A particle in an octomino

· A B C D E
· F · · · ·
G H · · · ·

A to H are unit squares. Bound the lowest eigenvalue λ of the continuum −∇² in the lettered region, with ψ = 0 on its walls. How much does λ rise when one square is removed?

Bounds, including those on each rise, are rounded outwards (lower ones down, upper ones up). Gaps and rises come from the printed bounds.

Enlarging the region lowers λ, so the enclosing 6×3 box gives λ ≥ π²(1/36 + 1/9) ≥ 1.370. Rounding it into a disc of the same area 8 also lowers it (Faber–Krahn), so λ ≥ 2.4048²π/8 ≥ 2.271. Along a wall-to-wall chord of length ℓ, the kinetic energy is at least π²/ℓ² per unit probability. Summed over the axis-parallel chords through a point, 1/ℓ² is 1/25 + 1/9 = 34/225 in A; 1/9 + 1/4 = 13/36 in H; 1/25 + 1 = 26/25 in B, C, D and E; 1/9 + 1 = 10/9 in F; 1/4 + 1 = 5/4 in G. So λ ≥ 34π²/225 ≥ 1.491.

The inscribed 5×1 rectangle ABCDE gives λ ≤ 26π²/25 ≤ 10.27. A better trial state mixes the normalized ground states of three rectangles, each extended by zero: u₁ on ABCDE (5×1, level 10.27), u₂ on AFH (1×3, level 10.97) and u₃ on GH (2×1, level 12.34). Where they overlap, (∫uᵢuⱼ, ∫∇uᵢ·∇uⱼ) is (0.0624, 0.0931) for u₁u₂; (0.214, 0.767) for u₂u₃. These are rounded to the safe side, and ψ = 2u₁ + 2u₂ + u₃ has ∫ψ² ≥ 10.3552 and ∫|∇ψ|² ≤ 101.1128, so λ ≤ 9.765.

Hersch's method gives each shared edge its own number p, and adds p∫ψ² over that edge to the energy on one side and −p∫ψ² on the other, which changes nothing in total. Each square then separates into intervals with these Robin coefficients at their ends (∞ at walls), and λ is at least the lowest square's level. The table gives each interval's two coefficients and its ground state, with rounded constants and coordinates measured within the square, and adds up the exact levels, each rounded down.

square | x ends: ground state | y ends: ground state | level ≥
A | (∞, 1.2): sin(2.09x) | (0.8, ∞): sin(1.96(1−y)) | 4.37 + 3.83 = 8.20
B | (−1.2, 1.2): exp(−1.2x) | (∞, ∞): sin(πy) | −1.44 + 9.86 = 8.42
C | (−1.2, 1.3): sinh(1.19(1−x) + 1.6) | (∞, ∞): sin(πy) | −1.42 + 9.86 = 8.44
D | (−1.3, 1.5): sinh(1.28(1−x) + 1.3) | (∞, ∞): sin(πy) | −1.66 + 9.86 = 8.20
E | (−1.5, ∞): sinh(1.29(1−x)) | (∞, ∞): sin(πy) | −1.66 + 9.86 = 8.20
F | (∞, ∞): sin(πx) | (−0.6, −0.8): cosh(1.26y − 0.52) | 9.86 − 1.60 = 8.26
G | (∞, −1.5): sinh(1.29x) | (∞, ∞): sin(πy) | −1.66 + 9.86 = 8.20
H | (1.5, ∞): sin(2.17(1−x)) | (∞, 0.6): sin(1.88y) | 4.72 + 3.53 = 8.25

Hence λ ≥ 8.20, set by A, D, E and G. Subdividing tightens this. Each row below uses the optimal p on its grid for the lower bound, and Rayleigh–Ritz with piecewise biquadratic functions for the upper one. Graded parts grow as 1:3:5:… from both ends.

parts per side | numbers p | functions | lower | upper | gap/upper | time
1 | 7 | 15 | 8.27 | 9.21 | 10% | 6 ms
2 equal | 46 | 93 | 8.47 | 9.06 | 6.5% | 9 ms
4 equal | 220 | 441 | 8.72 | 8.99 | 3.0% | 20 ms
8 equal | 952 | 1905 | 8.85 | 8.97 | 1.3% | 90 ms
8 graded | 952 | 1905 | 8.900 | 8.958 | 0.65% | 70 ms
16 graded | 3952 | 7905 | 8.939 | 8.956 | 0.19% | 0.5 s

The certificate's 8.20 closes 89% of the gap between Faber–Krahn's 2.271 and the upper bound 8.956.

Removing a square can only raise λ. The same method encloses the new level, here for six of the squares, favouring the well-occupied ones, beside the (uncertified) probability that each held before. Rises are measured from [8.939, 8.956].

removed | probability | lower | upper | rise
A, which cuts off FGH | 31% | 9.611 | 9.641 | 7.3% to 7.9%
B, which cuts off CDE | 13% | 9.380 | 9.407 | 4.7% to 5.3%
C, which cuts off DE | 1.9% | 9.015 | 9.044 | 0.65% to 1.2%
E | <0.1% | 8.930 | 8.958 | at most 0.22%
F, which cuts off GH | 28% | 10.26 | 10.27 | 14% to 15%
H, which cuts off G | 21% | 9.334 | 9.359 | 4.2% to 4.7%